Seven neutrons in the 0j15/2 shell with pairing and a hexadecapole force: bounds on the lowest I = 13/2 level

Seven neutrons occupy one j = 15/2 orbit, a finite basis of 16 states. In MeV,
H = −5 n₀ − 0.56 n₂ + 0.11 n₄ + 0.44 n₆ + 0.16 n₈ − 0.34 n₁₀ − 0.16 n₁₂ + 0.47 n₁₄,
where n_J counts the pairs of angular momentum J = 0, 2, …, 14. The pair energies are those of a hexadecapole–hexadecapole attraction, rounded, with a further 4 MeV of attraction for J = 0. Bound E, the lowest of the 25 levels with total spin I = 13/2.

Bounds are rounded outwards (lower ones down, upper ones up), and the certificate's collected terms down. Gaps and percentages come from the printed numbers.

⟨H⟩ depends only on the mean n_J ≥ 0, so minimizing it under any conditions that every state obeys bounds E from below. There are 7·6/2 = 21 pairs, so E ≥ 21·(−5) = −105. Written as a sum over pairs, I² fixes X = 6 n₂ + 20 n₄ + 42 n₆ + 72 n₈ + 110 n₁₀ + 156 n₁₂ + 210 n₁₄ at I(I + 1) + 7·5·j(j + 1) = 195/4 + 8925/4 = 2280. These sum rules give −45.62, at n₀ = 71/7 and n₁₄ = 76/7.

The square of the rank-k multipole operator (k = 2, …, 15) can't be negative. Recoupled into pairs, it is G_k = 7 + 2 Σ R_k(J) n_J ≥ 0, with R_k(J) = −16{15/2 15/2 J; 15/2 15/2 k} (a 6j symbol). With v particles unpaired (the seniority), the quasi-spin Casimir gives n₀ = (7 − v)(11 − v)/32. The levels divide into 2 with v = 3, 9 with v = 5 and 14 with v = 7, so n₀ ≤ 1.

Of these 15 inequalities the minimum violates eight. Each step imposes the violated one that raises the bound most. Only the closest runners-up are named, and bounds come from the unrounded minima.
1. Imposing n₀ ≤ 1 gives E ≥ −11.49, at n₀ = 1, n₁₀ = 420/23 and n₁₂ = 40/23. In its place, G₁₅ (which was −13) would give −22.04, G₉ (which was −14) would give −23.62 and G₁₃ (which was −13) would give −23.77.
2. G₁₀ = 7 + (1560090 n₀ − 747270 n₂ + 527850 n₄ − 449190 n₆ + 474810 n₈ − 515014 n₁₀ − 244902 n₁₂ − 12054 n₁₄)/780045 is −3.60 there. Imposing G₁₀ ≥ 0 gives E ≥ −10.09, at n₀ = 1, n₂ ≈ 5.09, n₄ ≈ 0.563 and n₁₂ ≈ 14.35. In its place, G₂ (which was −10) would give −10.85, G₁₁ (which was −6.7) would give −11.04 and G₆ (which was −1.1) would give −11.42.
3. G₃ = 7 − (881790 n₀ + 642694 n₂ + 194470 n₄ − 236642 n₆ − 400722 n₈ − 164970 n₁₀ + 294294 n₁₂ + 248430 n₁₄)/440895 is −12.2 there. Imposing G₃ ≥ 0 gives E ≥ −10.07, at n₀ = 1, n₂ ≈ 1.59, n₄ ≈ 1.41, n₁₀ ≈ 8.92 and n₁₂ ≈ 8.09. In its place, G₁₅ (which was −2.3) would give −10.08.
4. G₂ = 7 + (3570 n₀ + 3074 n₂ + 2010 n₄ + 602 n₆ − 798 n₈ − 1710 n₁₀ − 1526 n₁₂ + 490 n₁₄)/1785 is −2.1 there. Imposing G₂ ≥ 0 gives E ≥ −9.56, at n₀ = 1, n₂ ≈ 1.9633, n₄ ≈ 1.3750, n₁₀ ≈ 9.0956, n₁₂ ≈ 6.4572 and n₁₄ ≈ 1.1090. In its place, G₁₁ (which was −1.0) would give −10.05.
5. G₁₁ ≈ 7 − 2 n₀ + 1.0073 n₂ − 0.7545 n₄ + 0.5643 n₆ − 0.1978 n₈ − 0.6286 n₁₀ − 0.1167 n₁₂ − 0.0035 n₁₄ is −0.535 there. Imposing G₁₁ ≥ 0 gives E ≥ −9.56, at n₀ = 1, n₂ ≈ 2.14, n₄ ≈ 1.06, n₈ ≈ 0.347, n₁₀ ≈ 8.78, n₁₂ ≈ 6.58 and n₁₄ ≈ 1.09.
Now all 15 hold. For a certificate, subtract the conditions with rounded multipliers, collect terms, and give all 21 pairs the lowest coefficient:
H ≥ H − 5.449 (1 − n₀) − 0.3592 G₁₀ − 0.1641 G₃ − 0.2386 G₂ − 0.001662 G₁₁ − 0.004372 (X − 2280)
≥ −0.8258 − 0.4151 n₀ − 0.4155 n₂ − 0.4156 n₄ + 0.2937 n₆ − 0.4156 n₈ − 0.4156 n₁₀ − 0.4156 n₁₂ − 0.4156 n₁₄
≥ −0.8258 − 21·0.4156 ≥ −9.56.
Leaving out one group at a time, the linear program falls to −12.71 without seniority, to −11.04 without the even-rank G_k and to −10.08 without the odd-rank G_k.

Trial states in this sector bound E from above. One of greatest G₂, with n_J ≈ 0.66, 1.57, 2.67, 2.74, 2.45, 2.11, 2.83, 5.96, gives E ≤ −0.65. The best I = 13/2 vector in 379 determinants (80 ms), with n_J ≈ 0.91, 1.57, 1.49, 1.23, 2.45, 5.07, 5.27, 3.01, gives E ≤ −5.45. The best vector's excess of 4.11 MeV over −9.56 comes from the certificate's terms (multiplier times value in the unrounded state), led by 0.3592·4.05 for G₁₀ (35%), 0.2386·3.98 for G₂ (23%), 0.7093·1.23 for n₆ (21%), 5.449·0.0950 for (1 − n₀) (13%) and 0.1641·1.80 for G₃ (7%). The other 1% is rounding and smaller terms.

For O of the form a†a†a† (T1) or a†a†a (T2), the three-body terms of O†O + OO† ≥ 0 cancel, which leaves 40 matrix conditions on the n_J, of size ≤ 8. Step 5 violates 28, above all T1 at rank 3/2. That one implies −14 n₀ − 14 n₂ − 14 n₄ + 39 n₆ + 121 n₈ − 14 n₁₀ − 14 n₁₂ − 14 n₁₄ ≥ 0, where step 5 has −247, and this cut alone gives −9.20. With all 40, a minimum (uncertified) has n_J ≈ 1.00, 2.02, 0.86, 0.66, 2.17, 6.25, 5.70, 2.33.
conditions | E ≥ | gap | time
sum rules | −45.62 | 651% | <1 ms
linear program | −9.56 | 67% | 2 ms
+ T1 | −7.46 | 33% | 30 ms
+ T2 | −7.35 | 31% | 60 ms
Gaps to the upper bound are shares of the 6.17 MeV of binding below 0.72, the mean energy of all states. So −7.35 ≤ E ≤ −5.45 MeV, with the lower bound from the T2 row, whose own certificate isn't printed.

Adding ⟨H⟩ ≤ −5.45 and extremizing each n_J encloses its mean in the true lowest state.
J | linear program | + T1, T2
0 | 0.24 to 1.00 | 0.55 to 1.00
2 | 0.00 to 4.00 | 0.72 to 2.66
4 | 0.00 to 3.46 | 0.14 to 2.21
6 | 0.00 to 4.96 | 0.26 to 2.77
8 | 0.00 to 7.71 | 1.25 to 5.01
10 | 0.76 to 10.80 | 2.93 to 7.86
12 | 0.64 to 11.31 | 2.71 to 7.72
14 | 0.06 to 5.37 | 1.50 to 4.19
An average state has n₀ = 0.175, so the lowest one has at least 3.1 times as many J = 0 pairs.